A Peierls distortion of the Hubbard model on a chain with four-rings and six sites per cell at n = 1

Spin-½ electrons move on an infinite one-dimensional lattice with sites A, B, C, D, E and F in each cell. Each cell's bonds, with the far end's cell offset in brackets, are of three types:
  α: A–C, B–D
  β: B–C, C–B(1)
  γ: B–E, C–F, B–E(1), F–C(1)
Coordination numbers are 1 for A and D, 5 for B and C, and 2 for E and F.

  H = −Σ_bonds t T_ij + Σ_sites (U/2) q_i²,

with T_ij = Σ_σ (c†_iσ c_jσ + h.c.) and q_i = n_i − 1. Here t = 1 and U = 16. There is n = 1 electron per site, and e is the ground-state energy per site. A static distortion multiplies t by 1 + u on B–E and C–F, and by 1 − u on B–E(1) and F–C(1), at an elastic cost Ku² per site, with |u| ≤ 1. For which K does the minimum of Φ = e(u) + Ku² provably lie at u ≠ 0, and where?

Bounds on e, Φ and |u| are rounded outwards (lower ones down, upper ones up), and the limits on K down. Gaps come from the printed numbers.

Lower bounds come from Anderson's argument. In a symmetry-averaged state equivalent terms have equal means, so one cell of H has the same mean as any cluster operator h with the same total coefficient for each type of term. That mean is at least the lowest level of h over all particle numbers, or the sum of these if several clusters share h. The equivalent sites are A ~ D, B ~ C and E ~ F. At u ≠ 0 only the symmetries that keep the distortion count, so some types split. The coefficients are optimized on the sites B0 C0 B1 E1 (I) and A0 C0 F0 C1 (II), and then on C0 F0 B1 C1 D1 E1 E2, there with T_ij and S_i·S_j allowed on further pairs (S_i the spin at i), in 2 s a point. Sites are named by position, so B1 is site B of cell 1. Upper bounds are from matrix-product states of bond dimension up to 56. The gap between the two is given relative to the energy 0.1932 that the undistorted trial state gains over uncorrelated sites, filled at random so as to minimize just the on-site terms. These have energy 0.

At u = 0, with sites numbered from 1 as listed, the coefficients on four sites round to
  h on I = −2(T_12 + T_23)/2 − 2.24(T_14 + T_34)/2 + 9.15 q_2² + 11.06 q_4².
  h on II = −2 T_12 − 1.36 T_23 − 0.4 T_34 + 16 q_1² + 6.92 q_2² − 0.07 q_4² + 4.94 q_3².
With 0, 1, 2, … electrons the lowest levels are about 20.21, 8.91, −0.45, −1.215, −1.215, −1.215, −0.45, 8.91, 20.21 on I; 27.79, 11.36, 3.54, −1.055, −1.060, −1.055, 3.54, 11.36, 27.79 on II. The proved minima give e ≥ [−1.2152 − 1.0603]/6 ≥ −0.3793.

At u = 0.5, the coefficients on four sites round to
  h on I = −T_12 − 1.24 T_34 − 0.72 T_14 − T_23 − 0.25 q_1² + 8.38 q_2² + 0.9 q_3² + 9.34 q_4².
  h on II = −2 T_12 − 1.76 T_23 − 0.28 T_34 + 16 q_1² + 6.99 q_2² − 0.02 q_4² + 6.66 q_3².
The levels are about 18.37, 8.76, 0.16, −1.228, −1.231, −1.228, 0.16, 8.76, 18.37 on I; 29.63, 13.19, 4.46, −1.184, −1.184, −1.184, 4.46, 13.19, 29.63 on II. The proved minima give e ≥ [−1.2309 − 1.1841]/6 = −0.4025.

The table's other lower bounds, including all those on 7 sites, come from separate certificates that are not shown. Unless stated otherwise, what follows uses the better lower bound in each row.
u | lower bound, 4 sites | lower bound, 7 sites | upper bound | gap
0 | −0.3793 | −0.2229 | −0.1932 | 15%
0.1 | −0.3848 | −0.2241 | – | –
0.2 | −0.3798 | −0.2279 | −0.2013 | 14%
0.3 | −0.3805 | −0.2346 | −0.2115 | 12%
0.4 | −0.3883 | −0.2446 | −0.2254 | 9.9%
0.5 | −0.4025 | −0.2578 | −0.2425 | 7.9%
0.6 | −0.4221 | −0.2740 | −0.2623 | 6.1%
0.8 | −0.4734 | −0.3147 | −0.3089 | 3.0%
1 | −0.5406 | −0.3666 | – | –

The lattice distorts if some trial state has Φ below the lower bound at u = 0:
  u = 0.2: −0.2013 is too high
  u = 0.3: −0.2115 is too high
  u = 0.4: (−0.2229 + 0.2254)/0.4² proves it for K < 0.015
  u = 0.5: (−0.2229 + 0.2425)/0.5² proves it for K < 0.078
  u = 0.6: (−0.2229 + 0.2623)/0.6² proves it for K < 0.109
  u = 0.8: (−0.2229 + 0.3089)/0.8² proves it for K < 0.134
So u ≠ 0 for every K < 0.134. The bound from four sites would prove nothing. If the trial energy at u = 0 were exact, the limit would be 0.203.

A symmetry reverses u, and e is concave in u since H is linear in it. So between grid points e lies above the chords of the lower bounds. At K = 0.11 the best trial state has Φ ≤ −0.3089 + 0.11 × 0.8² ≤ −0.2385.
range of u | slope of the chord | Φ is at least | verdict
0 to 0.1 | −0.012 | −0.2233 | excluded
0.1 to 0.2 | −0.038 | −0.2236 | excluded
0.2 to 0.3 | −0.067 | −0.2247 | excluded
0.3 to 0.4 | −0.1 | −0.2270 | excluded
0.4 to 0.5 | −0.132 | −0.2303 | excluded
0.5 to 0.6 | −0.162 | −0.2344 | excluded
0.6 to 0.8 | −0.2035 | −0.2443 | possible
0.8 to 1 | −0.2595 | −0.2566 | possible
Solving for the crossings, and rounding outwards, leaves 0.66 ≤ |u| ≤ 1.

At K = 0.074, u = 0.8 gives Φ ≤ −0.2615, which leaves 0.73 ≤ |u| ≤ 1. At K = 0.2, u = 0.3 gives Φ ≤ −0.1935, which leaves |u| ≤ 0.74. At K = 0.7, u = 0 gives Φ ≤ −0.1932, which leaves |u| ≤ 0.23.